Effective mass along ∇z from the ground state's density, in an orthorhombic lattice with space group Pmmm

In the infinite continuum, H = −∇² + (∇²√ρ)/√ρ has ground state √ρ, where

ρ = 1 − 0.15 C₁ − 0.2 C₂ + 0.2 C₃
C₁ = cos x
C₂ = cos x cos z
C₃ = cos y cos z

The coordinates are the phases of the reciprocal basis vectors, in which ∇² = ∂x² + 1.5∂y² + 0.5∂z². For small k along ∇z the lowest band is φ|k|². Bound φ = m/m*, which is also a mean-field condensate's superfluid fraction at this density.

Bounds are rounded outwards (lower ones down, upper ones up). Percentages come from the printed numbers.

For periodic u, the state √ρ exp(iκ(z + u)) has energy κ²J, where J = ⟨ρ|∇(z + u)|²⟩ is a mean over the cell. The best u is exact to order κ², so φ = min J/0.5. Term by term, 0.45 ≤ ρ ≤ 1.55, so φ ≥ 0.45. By Cauchy–Schwarz, any conserved current also gives a lower bound. A uniform one gives φ ≥ 1/⟨1/ρ⟩ ≥ 0.96, and straight streamlines (Leggett) the mean of each line's harmonic mean, φ ≥ 0.97. At fixed z, ρ averages to 1, so no u(z) improves on φ ≤ 1.

Any u has a residual r = ∇·ρ∇(z + u), and correcting it would lower J by exactly ⟨r (−∇·ρ∇)⁻¹ r⟩. Replacing ρ there by its extremes puts the minimum between J − R/0.45 and J − R/1.55, where R = ⟨r (−∇²)⁻¹ r⟩. These nine waves are needed, with −∇²f = tf:

wave | t | mean square
f₁ = cos x sin z | 1.5 | 1/4
f₂ = cos y sin z | 2 | 1/4
f₃ = sin z | 0.5 | 1/2
f₄ = sin 2z | 2 | 1/2
f₅ = cos x cos y sin z | 3 | 1/8
f₆ = cos 2x sin z | 4.5 | 1/4
f₇ = cos x cos y sin 2z | 4.5 | 1/8
f₈ = cos 2x sin 2z | 6 | 1/4
f₉ = cos 2y sin 2z | 8 | 1/4

∇z·∇C₁ = 0, ∇z·∇C₂ = −0.5 f₁ and ∇z·∇C₃ = −0.5 f₂. So u = 0 has r = 0.1 f₁ − 0.1 f₂ and R = 0.1²×(1/4)/1.5 + 0.1²×(1/4)/2 ≈ 0.002917, giving 0.9870 ≤ φ ≤ 0.9963. Next vary u in f₁ and f₂.

−∇·(C₁∇f₁) = (1/4) f₃ + (5/4) f₆
−∇·(C₂∇f₁) = (1/4) f₄ + (3/4) f₈
−∇·(C₃∇f₁) = f₇
−∇·(C₁∇f₂) = 2 f₅
−∇·(C₂∇f₂) = (5/4) f₇
−∇·(C₃∇f₂) = (1/4) f₄ + f₉

With coefficients c₁ and c₂, J = 0.5 − 0.05 c₁ + 0.05 c₂ + 0.375 c₁² + 0.5 c₂². Near its minimum, u = 0.067 f₁ − 0.05 f₂ has J ≈ 0.4970834 and
r = −0.0005 f₁ + 0.0025125 f₃ + 0.00585 f₄ − 0.015 f₅ + 0.0125625 f₆ − 0.0259 f₇ + 0.01005 f₈ + 0.01 f₉.
Then R ≈ 5.90×10⁻⁵ (its largest parts being 32% from f₇, 16% from f₅ and 15% from f₆), so 0.99390 ≤ φ ≤ 0.99410. The best u has the symmetry of ∇z·∇ρ, and all such waves up to a cutoff give:

symmetrized waves in u | J/0.5 ≤ | φ ≥ | φ ≤ | width/(1 − φ) | time
4 with t ≤ 2 | 0.99414 | 0.99393 | 0.99408 | 2.5% | 0.9 ms
10 with t ≤ 4.5 | 0.994061 | 0.994020 | 0.994049 | 0.49% | 0.8 ms
23 with t ≤ 9 | 0.9940413 | 0.9940387 | 0.9940406 | 0.032% | 15 ms
52 with t ≤ 16.5 | 0.99404000 | 0.99403990 | 0.99403997 | 0.0012% | 10 ms

So 1.00599576 ≤ m*/m ≤ 1.00599584. Second order in ρ − 1 gives 1 − 0.002917/0.5, which is provably too high, by about 2.1% of 1 − φ. Along ∇x, φ lies in [0.98162, 0.98163], so that direction is heavier. Along ∇y, φ lies in [0.99232, 0.99233], so that direction is heavier.

Changing the modulation gives:

ρ | second order | certified φ
1 − 0.075 C₁ − 0.1 C₂ + 0.1 C₃ | 0.99854 | [0.99853, 0.99854]
1 − 0.2 C₂ + 0.2 C₃ | 0.99417 | [0.99409, 0.99410]
1 − 0.15 C₁ + 0.2 C₃ | 0.99750 | [0.99747, 0.99748]
1 − 0.15 C₁ − 0.2 C₂ | 0.99667 | [0.99662, 0.99663]